Seven quantum particles joined as a network of 8 bonds: bounds from springs

Seven distinguishable particles of mass 1 move in the two-dimensional continuum at zero total momentum. They are bonded along 12, 23, 27, 34, 37, 56, 57, 67, and H = Σpᵢ²/2mᵢ + Σ_bonds v(r), with ħ = 1. Bound the ground-state energy E for v = ln r and v = r⁴.

Bounds are rounded outwards (lower ones down, upper ones up), and the constants in their formulas in the safe direction. Percentages come from the printed numbers.

If the kinetic energy is at least Σap², with each p conjugate to its bond, then E is at least the sum of the lowest levels e(a) of ap² + v. The naive split divides each particle's 1/2m equally among its bonds. Any springs kr²/2 on the bonds give a split that wastes nothing: if their ground state has ⟨r²⟩ = D on a bond, then a = kD²/2 and p = Σₗ⟨rₗ·r⟩pₗ/⟨r²⟩ (optimized Hall–Post). In the tables D, a and e are rounded down in turn, and sums count each bond of a row. For k = 1 the normal modes' z = ω² solve (z − 3)(z² − 5z + 3)(z³ − 8z² + 16z − 7) = 0, and are 0.609, 0.697, 2.23, 3, 4.30, 5.16, so Σω = ΣD ≈ 9.186.
bonds | naive a | D | a
12, 34 | 1/2 + 1/6 = 2/3 | 1.32450 | 0.87715
23 | 1/6 + 1/6 = 1/3 | 1.08434 | 0.58789
27, 37 | 1/6 + 1/8 = 7/24 | 1.05620 | 0.55777
56 | 1/4 + 1/4 = 1/2 | 1.15470 | 0.66666
57, 67 | 1/4 + 1/8 = 3/8 | 1.09294 | 0.59725

For v = ln r, scaling gives e(a) ≥ 0.526508 + (ln a)/2. The best springs obey k ∝ 1/D, solved by iteration (0.05 s) and rounded.
bond | naive e | e at k = 1 | tuned k | D | a | e
12 (×2) | 0.3237 | 0.46096 | 0.67 | 1.59727 | 0.85467 | 0.44798
23 | −0.0228 | 0.26090 | 0.96 | 1.11346 | 0.59510 | 0.26699
27 (×2) | −0.0896 | 0.23460 | 1 | 1.06948 | 0.57189 | 0.24710
56 | 0.1799 | 0.32377 | 0.88 | 1.21491 | 0.64944 | 0.31068
57 (×2) | 0.0360 | 0.26879 | 0.95 | 1.12774 | 0.60410 | 0.27450
Summing over bonds gives E ≥ 0.6973 (naive), 2.51337 (k = 1) and 2.51683 (tuned k). Parabolas α + 0.873 kr²/2 that touch v lie above it, so envelope theory gives Σα + Σω ≤ −2.9206 + 8.5601 × √0.873, and E ≤ 5.0775. A Gaussian with variances sD has ⟨H⟩ ≤ 2.1401/s + 4 ln s + 1.2706, so E ≤ 2.7689 at s = 0.535. Write it as exp(−ρ²/4s). Any function of this hyperradius ρ sees at most −0.71337∇² + 8 ln ρ − 8.3264 in 12 dimensions, the operator that reproduces those terms, so E ≤ 2.7146.
Thus 2.51683 ≤ E ≤ 2.7146. Relative to ⟨T⟩ = 4, the three splits fall short by 50%, 5.0% and 4.9%, and the envelope misses by 59%. Tuning the springs closes 2% of the gap left at k = 1.

For v = r⁴, scaling gives e(a) ≥ 2.34482 a^(2/3). The best springs obey k ∝ D, solved by iteration (0.06 s) and rounded.
bond | naive e | e at k = 1 | tuned k | D | a | e
12 (×2) | 1.789 | 2.14861 | 1 | 1.33093 | 0.88568 | 2.16252
23 | 1.127 | 1.64553 | 0.87 | 1.16044 | 0.58578 | 1.64159
27 (×2) | 1.031 | 1.58883 | 0.85 | 1.13841 | 0.55079 | 1.57555
56 | 1.477 | 1.78942 | 0.91 | 1.21716 | 0.67407 | 1.80265
57 (×2) | 1.219 | 1.66295 | 0.88 | 1.16263 | 0.59475 | 1.65831
Summing over bonds gives E ≥ 10.682 (naive), 14.23573 (k = 1) and 14.23700 (tuned k). Parabolas α + 3.05 kr²/2 that touch v lie below it, so envelope theory gives Σα + Σω ≥ −3.825 + 8.760 × √3.05, and E ≥ 11.473. A Gaussian with variances sD has ⟨H⟩ ≤ 2.1902/s + 93.331 s², so E ≤ 14.458 at s = 0.227. Functions of its hyperradius see at most −0.73007∇² + 0.55555 ρ⁴ in 12 dimensions, so E ≤ 14.391.
Thus 14.23700 ≤ E ≤ 14.391. Relative to the best upper bound, the three splits fall short by 26%, 1.1% and 1.1%, and the envelope misses by 20%. Tuning the springs closes under 1% of the gap left at k = 1.